Lower bounds from spin-reflection positivity for a C₁₁H₁₁ non-Kekulé triradical with one square in the Pariser–Parr–Pople model

The molecule is C₁₁H₁₁, with the SMILES [CH2]C([CH2])=CC=CC1=CC([CH2])=C1. Its 11 carbons, numbered in that order, have one π orbital each, and the 11 bonds are 1–2–3, 4–5–…–10, 2–4, 7–11 and 9–11. The Hamiltonian is H = −t Σ hᵢⱼ + U Σ nᵢ↑nᵢ↓ + Σ Vᵢⱼ(nᵢ − 1)(nⱼ − 1), where hᵢⱼ = Σσ (c†ᵢσ cⱼσ + h.c.) hops along a bond. Here t = 2.4 eV and U = 11.26 eV. The geometry is idealized as flat, with bonds of 1.4 Å, regular rings, radial bonds from the rings and 120° angles in the chains; 1–2–4–5, 2–4–5–6, 4–5–6–7 and 5–6–7–11 are trans. The last sum has each pair of atoms once. At r Å apart, Vᵢⱼ is Ohno's form U/√(1 + (Ur/14.4)²) rounded to 0.01 eV, which at the shortest distances gives 7.59 eV at 1.40 Å, 6.11 eV at 1.98 Å and 5.25 eV at 2.425 Å.

E(M) is the lowest energy of this finite lattice model with 11 π electrons and Sᶻ = M, that is, with total spin at least M. We certify these energies and the spin gap.

Bounds are rounded outwards (lower ones down, upper ones up), unless marked ≈. Differences and percentages come from the printed numbers, and errors marked < are rounded up.

Atoms 1, 3, 4, 6, 8, 10 and 11 form one sublattice, against four in the other, and we start from half the difference, M = 3/2. Exchange particles and holes for the down spins, with a sign on one sublattice. A state becomes a 330×330 matrix W, indexed by the occupations a of seven up electrons and b of seven down holes. H acts as L(W) = TW + WT + D∘W, where T is the spinless hopping, ∘ multiplies entries, and D(a, b) = ½Σᵢⱼ Vᵢⱼ(aᵢ − bᵢ)(aⱼ − bⱼ) with Vᵢᵢ = 11.26 eV. Moving one electron from atom 1 to 2 costs D = 11.26 − 7.59 = 3.67 eV. The matrix V has no eigenvalue below 1.85 eV, so the cross term −a·Vb is minus a Gram matrix.

Replacing a Hermitian W by |W| can't raise that term and changes no other, so some lowest state has W₀ ⪰ 0 (Lieb). If W ≻ 0 and L(W) ⪰ eW, then E(3/2) tr(W₀W) = tr(W₀L(W)) ≥ e tr(W₀W). This matrix form of Barta's bound needs only 330×330 factorizations for 108,900 amplitudes. The Hückel levels are ±5.468, ±4.539, ±3.162, ±1.691 and 0 (three times) eV. W = 1 has L(W) = 2T, so the lowest seven give e ≈ 2×(−14.860) = −29.720 eV. The best determinant found gives −20.22198 eV and a converged Lanczos vector −21.20825 eV. Errors below are measured from the latter, as shares of the correlation energy between the two, 0.98627 eV.

The matrix exp(−βT) is a projected spin-density-wave state, and multiplying its entries by exp(−gD), a Jastrow factor, keeps it positive (β and g are in 1/eV). With tr W² = 1 and δ = 10⁻⁷ added to the diagonal, the largest e and the Rayleigh quotient bracket E(3/2) (a dash is below −100):

β | g = 0 | g = 0.02 | g = 0.05 | g = 0.07 | g = 0.1
0.3 | [−32, −18.8] | [−23.6, −18.6] | [−22.9, −18.0] | [−23.2, −17.6] | [−23.6, −16.8]
0.5 | [–, −19.8] | [−69, −20.0] | [−25.0, −20.1] | [−22.14, −19.9] | [−22.5, −19.6]
0.7 | [–, −19.7] | [–, −20.1] | [−35, −20.57] | [−24.0, −20.64] | [−22.6, −20.51]
1.5 | [–, −19.3] | [–, −19.9] | [−60, −20.62] | [−45, −20.88] | [−34, −21.01]
3 | [–, −19.1] | [–, −19.7] | [−79, −20.50] | [−63, −20.79] | [−67, −20.96]
10 | [–, −19.0] | [–, −19.7] | [–, −20.48] | [–, −20.78] | [–, −20.96]

The best lower bound here, at β = 0.5 and g = 0.07, errs by 94%, and the best upper bound, at β = 1.5 and g = 0.1, by 20%. The latter state's own lower bound is worse than that of W = 1. Lanczos vectors grown from W = 1 needn't be positive, so δ is tuned for their lower bounds.

steps | least eigenvalue of W | δ | E(3/2) ≥ | error | E(3/2) ≤ | error
4 | −0.04 | 0.1 | −24.70 | 354% | −17.386 | 388%
8 | −0.01 | 0.1 | −22.78 | 159% | −20.607 | 61%
12 | −0.01 | 0.1 | −24.75 | 359% | −21.166 | 4.3%
16 | −0.001 | 0.01 | −24.27 | 310% | −21.2067 | 0.16%
24 | −5×10⁻⁵ | 3×10⁻⁴ | −21.44 | 23% | −21.20823 | 0.0020%
32 | −7×10⁻⁶ | 10⁻⁴ | −21.277 | 7.0% | −21.20825 | <0.002%

After 100 Lanczos steps, W's eigenvalues begin 0.930, 0.199, 0.156, 0.139 and 0.104, and six of the 330 are below 10⁻⁷. With δ = 10⁻⁹ it proves −21.20826 ≤ E(3/2) ≤ −21.20825 eV, in 1.2 s. Other sectors go the same way.

M | size of W | free electrons | E(M) ≥ | E(M) ≤ | E(M) − E(M − 1)
1/2 | 462 | −29.720 | −21.2083 | −21.2082 | –
3/2 | 330 | −29.720 | −21.2083 | −21.2082 | [−0.0001, 0.0001]
5/2 | 165 | −26.338 | −18.6817 | −18.6815 | [2.5265, 2.5268]
7/2 | 55 | −20.014 | −14.0828 | −14.0827 | [4.5987, 4.5990]
9/2 | 11 | −10.936 | −7.7369 | −7.7368 | [6.3458, 6.3460]
11/2 | 1 | 0.000 | 0.0000 | 0.0000 | [7.7368, 7.7369]

So E(3/2) belongs to a quartet, no state lies more than 0.0001 eV below it, and the lowest state of higher spin is 2.5265 to 2.5268 eV above it, against 3.382 eV for free electrons.